Quantum free energy of a crystal with the caesium chloride structure at T = 1/2

An infinite crystal has lattice vectors (2, 0, 0), (0, 2, 0) and (0, 0, 2), with A of mass 2 at (0, 0, 0) and B of mass 1 at (1, 1, 1). Each pair along a unit vector n has energy ½κ(n·(u − u′))² in its displacements, with κ = 4 at distance √3 and κ = 1 at distance 2. With ħ and Boltzmann's constant 1, bound W, the excess of the quantum over the classical free energy per mode.

Bounds are rounded outwards (lower ones down, upper ones up), and the gaps between them come from the printed numbers.

W is the mean of g = T ln(sinh y/y), y = √x, over the eigenvalues x = ω² of D, the matrix of force constants with each row divided by the mass of its site. As a sum of T ln(1 + x/ν²) over Matsubara frequencies ν, g(x) has derivatives of alternating sign. Since (a − b)² ≤ 2a² + 2b² for each spring, x is at most twice the highest ω² of one atom with the rest clamped, so x ≤ 76/3.

Site A has eight springs of 4 to mass 1 and six springs of 1 to mass 2, so its own block of D has eigenvalues 19/3, 19/3, 19/3 and it adds to tr D² 3×(19/3)² + 8×8 + 6×1/4 = 1115/6.
Site B has eight springs of 4 to mass 2 and six springs of 1 to mass 1, so its own block of D has eigenvalues 38/3, 38/3, 38/3 and it adds to tr D² 3×(38/3)² + 8×8 + 6×1 = 1654/3.

For k = 0, 1, …, the moments mₖ = ⟨xᵏ⟩ begin 1, 19/2, 4423/36, 21719/12, 12187585/432, 195665269/432. The means of (76/3 − x)xᵏ begin 95/6, 4241/36, 140677/108, 7620143/432, 339260653/1296.

A Gauss, Radau or Lobatto rule replaces the spectrum by a few weighted nodes with the same moments up to order K, fixing none, one or both ends of x's range as nodes. The others are the roots of a polynomial that is orthogonal under the weight which vanishes at those ends. The rule integrates a Hermite interpolant of g, whose remainder has one sign, so rules with a node at 0 give lower bounds and the others upper bounds.
K = 1: Lobatto gives (5/8) g(0) + (3/8) g(76/3), so W ≥ 0.510.
   Gauss gives g(19/2), so W ≤ 0.631.
K = 2: Radau gives 0.2654 g(0) + 0.7346 g(4423/342), so W ≥ 0.595.
   Radau gives 0.8849 g(4241/570) + 0.1151 g(76/3) ≈ 0.4543 + 0.1568, so W ≤ 0.612.
K = 3: Lobatto gives 0.2044 g(0) + 0.74630 g(11.057) + 0.04927 g(76/3) ≈ 0 + 0.5333 + 0.0671, so W ≥ 0.6004.
   Gauss, from the roots of 42264x² − 832986x + 2720765, gives 0.5310 g(4.133) + 0.46902 g(15.576) ≈ 0.1628 + 0.4409, so W ≤ 0.6037.
K = 4: Radau, from the roots of x² − 21.7427x + 90.6753, gives 0.07699 g(0) + 0.512450 g(5.62626) + 0.410564 g(16.1164) ≈ 0 + 0.206610 + 0.396427, so W ≥ 0.60303.
   Radau, from the roots of x² − 18.6543x + 56.5275, gives 0.49349 g(3.8073) + 0.49689 g(14.847) + 0.009624 g(76/3) ≈ 0.140453 + 0.449855 + 0.013108, so W ≤ 0.60342.

Gaps are relative to the last row's midpoint, W ≈ 0.603.
K | W ≥ | W ≤ | gap/W
5 | 0.603162 | 0.603260 | 0.016%
6 | 0.603226 | 0.603245 | 0.0032%
7 | 0.6032299 | 0.6032344 | 0.00075%
8 | 0.60323284 | 0.60323371 | 0.00014%
9 | 0.60323311 | 0.60323336 | 4.1×10⁻⁵%
These rules and 12 exact moments took 0.7 s. The Wigner–Kirkwood series begins with about 0.7917 − 0.3413 + 0.3192 − 0.3732 ≈ 0.3964. Over a range of T, K = 8 gives:
T | W ≥ | W ≤
2 | 0.192874 | 0.192875
1 | 0.360938 | 0.360939
1/2 | 0.603232 | 0.603234
1/4 | 0.860989 | 0.861080
1/8 | 1.07262 | 1.07334

Doubling the mass of every B changes the moments to 1, 19/3, 923/18, 25463/54, 334907/72, …, and K = 9 then gives 0.43433737 ≤ W′ ≤ 0.43433741. The reduced isotopic partition-function ratio r per B has ln r = 6(W − W′)/T, so 2.0267484 ≤ ln r ≤ 2.0267519, where Bigeleisen and Mayer's first-order formula gives 3.17.